Proving the ground-state spin of a seven-site cluster with 12 bonds as a site energy varies

The seven sites have one orbital each, and the 12 bonds are 1–2–3–4–5–6, 1–4, 1–5, 1–6, 1–7, 2–4, 2–5 and 3–5. The Hamiltonian is H = −t Σ hᵢⱼ + U Σ nᵢ↑nᵢ↓, where hᵢⱼ = Σσ (c†ᵢσ cⱼσ + h.c.) hops along a bond. Here t = −1 and U = 4, so energies are in units of |t|.

Let H(λ) be this Hamiltonian with the energy of site 3 lowered by λ. E(S) is the finite model's lowest energy with four electrons and total spin S. Which spin is lowest at each point of 1.5 ≤ λ ≤ 4?

Lower bounds are rounded down, intervals where the spin is proved are rounded inwards, and those that contain a crossing outwards. Percentages come from the printed intervals.

Values on a grid prove nothing in between, but each E is a minimum of functions linear in λ, and so is concave. It therefore lies above the chord through any two lower bounds, between their points, and below the straight line ⟨H(λ)⟩ of any one trial state, whose slope is that state's occupation of the shifted sites, with a minus sign. The lower bounds below come from verified Cholesky factorizations (the numbers of multiplets are 196 for S = 0 and 210 for S = 1; 0.2 s in all), and the lines from the lowest state at each point, rounded upwards.

λ | E(0) ≥ | line above E(0) | E(1) ≥ | line above E(1) | other spins ≥
1.5 | −6.4714 | −5.262 − 0.8062λ | −6.6091 | −5.3863 − 0.8151λ | −6.3042
2.5 | −7.4602 | −4.6779 − 1.1128λ | −7.4961 | −5.1026 − 0.9573λ | −7.1743
2.75 | −7.7444 | −4.5507 − 1.1612λ | −7.7401 | −5.0045 − 0.9947λ | −7.3993
3 | −8.0411 | −4.4007 − 1.2134λ | −7.9937 | −4.8873 − 1.0354λ | −7.6265
4 | −9.3660 | −3.6212 − 1.4361λ | −9.1306 | −4.1106 − 1.2549λ | −8.5525

The lines above E(0) from λ = 3 and 4 meet at λ ≈ 3.50022, at a height of −8.6479. The nearest rival chord, under E(1), is at −8.5624 there and clears both ends too, so S = 0 on that whole interval. Between λ = 2.5 and 2.75, the chord under E(0) minus the line −5.1026 − 0.9573λ above E(1) goes from 0.03565 to −0.009225, which gives S = 1 from 2.5 up to 2.698. Between λ = 2.75 and 2.5, the chord under E(1) minus the line −4.5507 − 1.1612λ above E(0) goes from 0.0039 to −0.0424, which gives S = 0 from 2.75 down to 2.729. The points were chosen one at a time, each near the middle of a long stretch that was still open. Using every interval's chords and the lines from its two ends, they decide this much:

point added | proved | share of the range left open
1.5 and 4 | S = 1 on (1.5, 1.9); S = 0 on (3.46, 4) | 62%
3 | S = 1 on (1.5, 2.09); S = 0 on (2.84, 4) | 30%
2.5 | S = 1 on (1.5, 2.67); S = 0 on (2.79, 4) | 4.8%
2.75 | S = 1 on (1.5, 2.718); S = 0 on (2.729, 4) | 0.44%

The triplet and the singlet cross somewhere in 2.718 ≤ λ ≤ 2.729. At λ = 2.75 their lines' slopes are −0.9947 and −1.1612, so raising λ favours the singlet.